Six-state clock model on the maple-leaf lattice, with J₁, J₁′ and J₁″

The infinite maple-leaf lattice consists of the integer points (x, y) with x + 3y not divisible by 7, with metric R² = x² + xy + y². Each site has an angle φ that is a multiple of 60°, and H = Σ 2J cos(φᵢ − φⱼ), counting each pair once, with couplings labelled by symmetry class.

class | R² | example | pairs per site
1 | 1 | (1,0) to (2,0) | 1
1′ | 1 | (1,0) to (0,1) | 1
1″ | 1 | (0,1) to (1,1) | 1/2

Bound the ground-state energy per site, E₀, for (J₁, J₁′, J₁″) = (2, 1, −2), (3, 1, 2), (4, −3, −1) and (2, 2, 1).

With spatial averages C = ⟨2cos(φᵢ − φⱼ)⟩, the energy per site is E = J₁C₁ + J₁′C₁′ + (1/2)J₁″C₁″. An inequality that holds in every state of a small cluster can be averaged over all the cluster's symmetry images. That makes it a linear constraint on these moments in any configuration, periodic or not. Below, a, b, c, … are the values on a cluster's sites, in order, and brackets give the classes of their pairs. Each step adds a constraint that the last optimum violates, and minimizes E again. The steps were picked from a wider search, with the final certificate known.

For (2, 1, −2), E = 2C₁ + C₁′ − C₁″. Term by term, E ≥ −8 at the moments (C₁, C₁′, C₁″) = (−2, −2, 2).
On the equilateral triangle a (1,0), b (2,0), c (1,1) [all pairs in class 1], with [ab] for 2cos(a − b), [ab] + [ac] + [bc] ≥ −3 in all 6³ states, so L₁ = 1 + C₁ ≥ 0. It was −1 at the last optimum; now linear programming gives E ≥ −6 at (−1, −2, 2).
On the equilateral triangle a (1,0), b (0,1), c (1,1) [ac in class 1; ab in 1′; bc in 1″], [ab] − [ac] − 2[bc] ≥ −4 in all 6³ states, so L₂ = 4 − C₁ + C₁′ − 2C₁″ ≥ 0. It was −1; now E ≥ −11/2 at (−1, −2, 3/2).
On the sites of L₂, 2[ab] − [ac] − [bc] ≥ −4 in all 6³ states, so L₃ = 4 − C₁ + 2C₁′ − C₁″ ≥ 0. It was −1/2; now E ≥ −16/3 at (−1, −5/3, 5/3).
On the rhombus a (1,0), b (2,0), c (0,1), d (1,1) [ab, ad, bd in 1; ac in 1′; cd in 1″], [ab] + 3[ac] − [ad] + [bd] − 3[cd] ≥ −10 in all 6⁴ states, so L₄ = 10 + C₁ + 3C₁′ − 3C₁″ ≥ 0. It was −1; now E ≥ −5 at (−1, −2, 1).
The certificate is E + 5 = (5/3)L₁ + (1/3)L₄, in which no term is negative. From above, a search of periodic cells suggests φ = 240° where 2x − y ≡ 3, 4 mod 7; φ = 120° for 1, 6; otherwise φ = 0° (6-site cell). Per cell 2cos(φᵢ − φⱼ) sums to −6 over 6, −6 over 6 and 6 over 3 pairs, and the moments are (−1, −1, 2), so E₀ = −5.
Relative to the ordering energy (a uniformly random configuration’s energy minus this one’s), 5, the gap went 60%, 20%, 10%, 6.7%, 0, and dropping one constraint reopens it to 33% (L₁) or 6.7% (L₄).

For (3, 1, 2), E = 3C₁ + C₁′ + C₁″. With L₁ to L₄, E ≥ −7 at (−1, −2, −2).
On the sites of L₂, [ab] + [ac] + 2[bc] ≥ −4 in all 6³ states, so L₅ = 4 + C₁ + C₁′ + 2C₁″ ≥ 0. It was −3; now E ≥ −11/2 at (−1, −2, −1/2).
On the sites of L₂, 2[ab] + [ac] + [bc] ≥ −4 in all 6³ states, so L₆ = 4 + C₁ + 2C₁′ + C₁″ ≥ 0. It was −3/2; now E ≥ −5 at (−1, −1, −1).
The certificate is E + 5 = (7/3)L₁ + (1/3)L₅ + (1/3)L₆. Take φ = 240° where x − y ≡ 0 mod 3; φ = 120° for 1; otherwise φ = 0° (18-site cell). Per cell 2cos(φᵢ − φⱼ) sums to −18 over 18, −18 over 18 and −9 over 9 pairs, which matches the optimum, so E₀ = −5.
Relative to the ordering energy, 5, the gap went 40%, 10%, 0, and dropping one constraint reopens it to 47% (L₁), 10% (L₅) or 10% (L₆). For general couplings the multipliers are (6J₁ − 2J₁′ − J₁″)/6 on L₁, (J₁″ − J₁′)/3 on L₅ and (4J₁′ − J₁″)/6 on L₆. Varying J₁′ alone, the proof holds for 1/2 ≤ J₁′ ≤ 2. Below 1/2 the structure is beaten by φ = 300° where 2x − y ≡ 2 mod 7; φ = 240° for 3; φ = 180° for 1; φ = 120° for 5; φ = 60° for 4; otherwise φ = 0° (6-site cell), with moments (−1, 1, −2). Above 2 it is beaten by φ = 300° where x − 4y ≡ 3, 6, 12 mod 21; φ = 240° for 9, 15, 18; φ = 180° for 5, 17, 20; φ = 120° for 2, 8, 11; φ = 60° for 10, 13, 19; otherwise φ = 0° (18-site cell), with moments (−1, −2, 1).

For (4, −3, −1), E = 4C₁ − 3C₁′ − (1/2)C₁″. With L₁ to L₆, E ≥ −11 at (−1, 2, 2).
On the sites of L₂, −2[ab] + [ac] − [bc] ≥ −4 in all 6³ states, so L₇ = 4 + C₁ − 2C₁′ − C₁″ ≥ 0. It was −3; now E ≥ −19/2 at (−1, 2, −1).
The certificate is E + 19/2 = (7/2)L₁ + (1/2)L₇ + 2(2 − C₁′). Take φ = 240° where x − 4y ≡ 1, 4, 5, 16, 17, 20 mod 21; φ = 120° for 9, 10, 13, 15, 18, 19; otherwise φ = 0° (18-site cell). Per cell 2cos(φᵢ − φⱼ) sums to −18 over 18, 36 over 18 and −9 over 9 pairs, which matches the optimum, so E₀ = −19/2.
Relative to the ordering energy, 19/2, the gap went 16%, 0, and dropping one constraint reopens it to 37% (L₁) or 16% (L₇). As C₁″ = −1 + L₁ − L₇ + 2(2 − C₁′), any configuration within ε of E₀ has −1 − 2ε ≤ C₁″ ≤ −1 + ε.

For (2, 2, 1), E = 2C₁ + 2C₁′ + (1/2)C₁″. With L₁ to L₇, E ≥ −11/2 at (−1, −2, 1).
The certificate is E + 11/2 = (3/2)L₁ + (1/2)L₆ + (2 + C₁′). Take φ = 300° where x − 4y ≡ 3, 6, 12 mod 21; φ = 240° for 9, 15, 18; φ = 180° for 5, 17, 20; φ = 120° for 2, 8, 11; φ = 60° for 10, 13, 19; otherwise φ = 0° (18-site cell). Per cell 2cos(φᵢ − φⱼ) sums to −18 over 18, −36 over 18 and 9 over 9 pairs, which matches the optimum, so E₀ = −11/2.
Relative to the ordering energy, 11/2, dropping one constraint reopens the gap to 19% (L₁) or 14% (L₆). For general couplings the multipliers are (2J₁ − J₁″)/2 on L₁, J₁″/2 on L₆ and J₁′ − J₁″ on (2 + C₁′). Varying J₁′ alone, the proof holds for J₁′ ≥ 1. Below 1 the structure is beaten by φ = 240° where x − y ≡ 0 mod 3; φ = 120° for 1; otherwise φ = 0° (18-site cell), with moments (−1, −1, −1).

The searches whose results were kept took 0.08 s.